The best order of 8 unequal ions on a ring

8 classical particles move on a circle of radius 1: 3 of kind A (charge q = 1), 1 of kind B (charge q = 3), 1 of kind C (charge q = 4), 2 of kind D (charge q = 6) and 1 of kind E (charge q = 9). A pair at chord distance r adds qq′/r. Find the order in the ground state, and enclose its energy E₀.

Bounds, including the cost of other orders, are rounded outwards (lower ones down, upper ones up), and the closest rival's energy down and its slack up. Percentages come from the printed bounds.

Clusters first. Each pair is best off diametrically opposite, which gives AA 3 × 0.5, AB 3 × 1.5, AC 3 × 2, AD 6 × 3, AE 3 × 4.5, BC 1 × 6, BD 2 × 9, BE 1 × 13.5, CD 2 × 12, CE 1 × 18, DD 1 × 18, DE 2 × 27. So E₀ ≥ 195. The sum of a triple's three such pair energies has the minimum (certified as below) AAA 1.732 (×1), AAB 3.954 (×3), AAC 5.032 (×3), AAD 7.158 (×6), AAE 10.305 (×3), ABC 10.611 (×3), ABD 14.895 (×6), ABE 21.231 (×3), ACD 18.665 (×6), ACE 26.573 (×3), ADD 26.110 (×3), ADE 37.140 (×6), BCD 30.938 (×2), BCE 42.503 (×1), BDD 41.122 (×1), BDE 56.052 (×2), CDD 48.317 (×1), CDE 65.133 (×2), DDE 82.851 (×1). Each pair lies in 6 triples, and dividing the total by 6 gives E₀ ≥ 216.56. The 70 clusters of 4, divided by 15, give 234.08. The 56 clusters of 5, divided by 20, give 249.38.

In a fixed cyclic order a pair's angle θ stays between 0 and 2π, and with r = 2 sin(θ/2) its energy has a second derivative of at least (1/8)qq′. Under shifts δ with Σqδ = 0, the pairs' Taylor terms ½ × (1/8)qq′(δ − δ′)² add up to (31/16)Σqδ², as Σq = 31. So trial angles with net torques G (per radian) bound their whole order by E ≥ E_trial − Σ (4/31)G²/q. Take ABDADCAE at 0, 31.38, 84.51, 125.94, 167.43, 225.71, 261.33, 310.99 degrees. For each later particle, a row gives the distance, the pair energy and the torque on that particle, each calculated from the angles.
A₁ | 0.5409, 5.5466722, 9.87307 | 1.3449, 4.4614216, 2.45539 | 1.7815, 0.5613129, 0.14319 | 1.988, 3.0181401, 0.1662 | 1.843, 2.1703962, −0.4574 | 1.5171, 0.6591675, −0.28314 | 0.8295, 10.8493171, −11.90057
B₂ | 0.8944, 20.1246477, 20.12469 | 1.4694, 2.0417113, 0.94268 | 1.8547, 9.7051027, 1.9581 | 1.9844, 6.0472223, −0.38009 | 1.813, 1.6547304, −0.38537 | 1.2908, 20.9175513, −12.37848
D₃ | 0.7074, 8.4812911, 11.21366 | 1.3242, 27.1863481, 15.38592 | 1.8864, 12.7223407, 2.24012 | 1.9992, 3.0011555, 0.04165 | 1.8377, 29.384234, −6.30919
A₄ | 0.7084, 8.4695656, 11.18046 | 1.5295, 2.6152244, 1.1017 | 1.8504, 0.5404374, 0.11085 | 1.9981, 4.5043733, −0.09932
D₅ | 0.9739, 24.6434266, 22.10143 | 1.4615, 4.1053247, 1.91749 | 1.8997, 28.4251528, 4.67836
C₆ | 0.6117, 6.5389078, 10.17705 | 1.3548, 26.5725919, 14.42851
A₇ | 0.8399, 10.7161397, 11.58
particle | G | slack
A₁ | 0.00326 | 1.4×10⁻⁶
B₂ | −0.00846 | 3.1×10⁻⁶
D₃ | 0.00792 | 1.3×10⁻⁶
A₄ | 0.00584 | 4.4×10⁻⁶
D₅ | −0.0066 | 9.4×10⁻⁷
C₆ | 0.0002 | 1.3×10⁻⁹
A₇ | −0.00147 | 2.8×10⁻⁷
E₈ | −0.00069 | 6.8×10⁻⁹
The rows' pair energies sum to 27.2664276 + 60.4909657 + 80.7753694 + 16.1296007 + 57.1739041 + 33.1114997 + 10.7161397. The minimum for ABDADCAE is therefore in [285.663895, 285.663907].

trial for ABDADCAE | lower | upper | gap/E₀
equal spacing | 234 | 290 | 20%
equilibrium rounded to 5° | 284.4 | 285.8 | 0.49%
equilibrium rounded to 1° | 285.47 | 285.69 | 0.077%
equilibrium rounded to 0.1° | 285.66347 | 285.66395 | 0.00017%
Measured from the final upper bound, the cluster bounds leave 32%, 24%, 18% and 13%.

The closest rival, ACBDADAE, taken at 0, 35.23, 80.86, 133.8, 175.26, 216.84, 259.69, 310.53, has the torques −0.0003, −0.001, −0.0005, 0.0055, −0.0012, 0.0019, 0.0006, −0.005, so it can't go below its energy less its slack, 285.66524 − 0.00001 = 285.66523. Certifying all 210 orders (up to rotation and reflection) at their equilibria, in interval arithmetic, took 0.4 s. The table has the lowest 14 and the highest two.
rank | order | spacings, each to the nearest degree | E, at least
1 | ABDADCAE | 31, 53, 41, 41, 58, 36, 50, 49 | 285.663906
2 | ACBDADAE | 35, 46, 53, 41, 42, 43, 51, 49 | 285.66524
3 | ACADBDAE | 35, 34, 40, 53, 54, 43, 51, 49 | 285.7134
4 | ABCDADAE | 31, 45, 58, 42, 42, 43, 51, 49 | 285.7361
5 | ACADADBE | 35, 34, 40, 41, 41, 54, 64, 49 | 285.7490
6 | ABDCADAE | 31, 53, 58, 34, 41, 43, 51, 49 | 285.7625
7 | ABDACDAE | 31, 53, 40, 34, 58, 43, 51, 49 | 285.776
8 | ACBEADAD | 34, 46, 63, 51, 43, 42, 41, 40 | 285.779
9 | ABEACDAD | 31, 63, 50, 36, 58, 41, 41, 40 | 285.784
10 | ACBDAEAD | 34, 45, 53, 43, 51, 51, 43, 40 | 285.800
11 | ABDCAEAD | 30, 53, 58, 36, 50, 51, 43, 40 | 285.815
12 | AADBDCAE | 21, 40, 53, 54, 58, 36, 50, 48 | 285.820
13 | ABDAEACD | 30, 53, 43, 51, 50, 36, 58, 40 | 285.820
14 | ABDADACE | 31, 53, 41, 41, 41, 35, 68, 49 | 285.833
209 | AAABCDED | 19, 18, 28, 44, 58, 78, 77, 38 | 288.04
210 | AAABDEDC | 18, 18, 28, 52, 78, 78, 57, 31 | 288.27
The first equilibrium's energy is at most 285.663907. So 285.663906 ≤ E₀ ≤ 285.663907, and the ground state is ABDADCAE. Any inequivalent order costs at least 0.0013 more, about 0.00046% of E₀.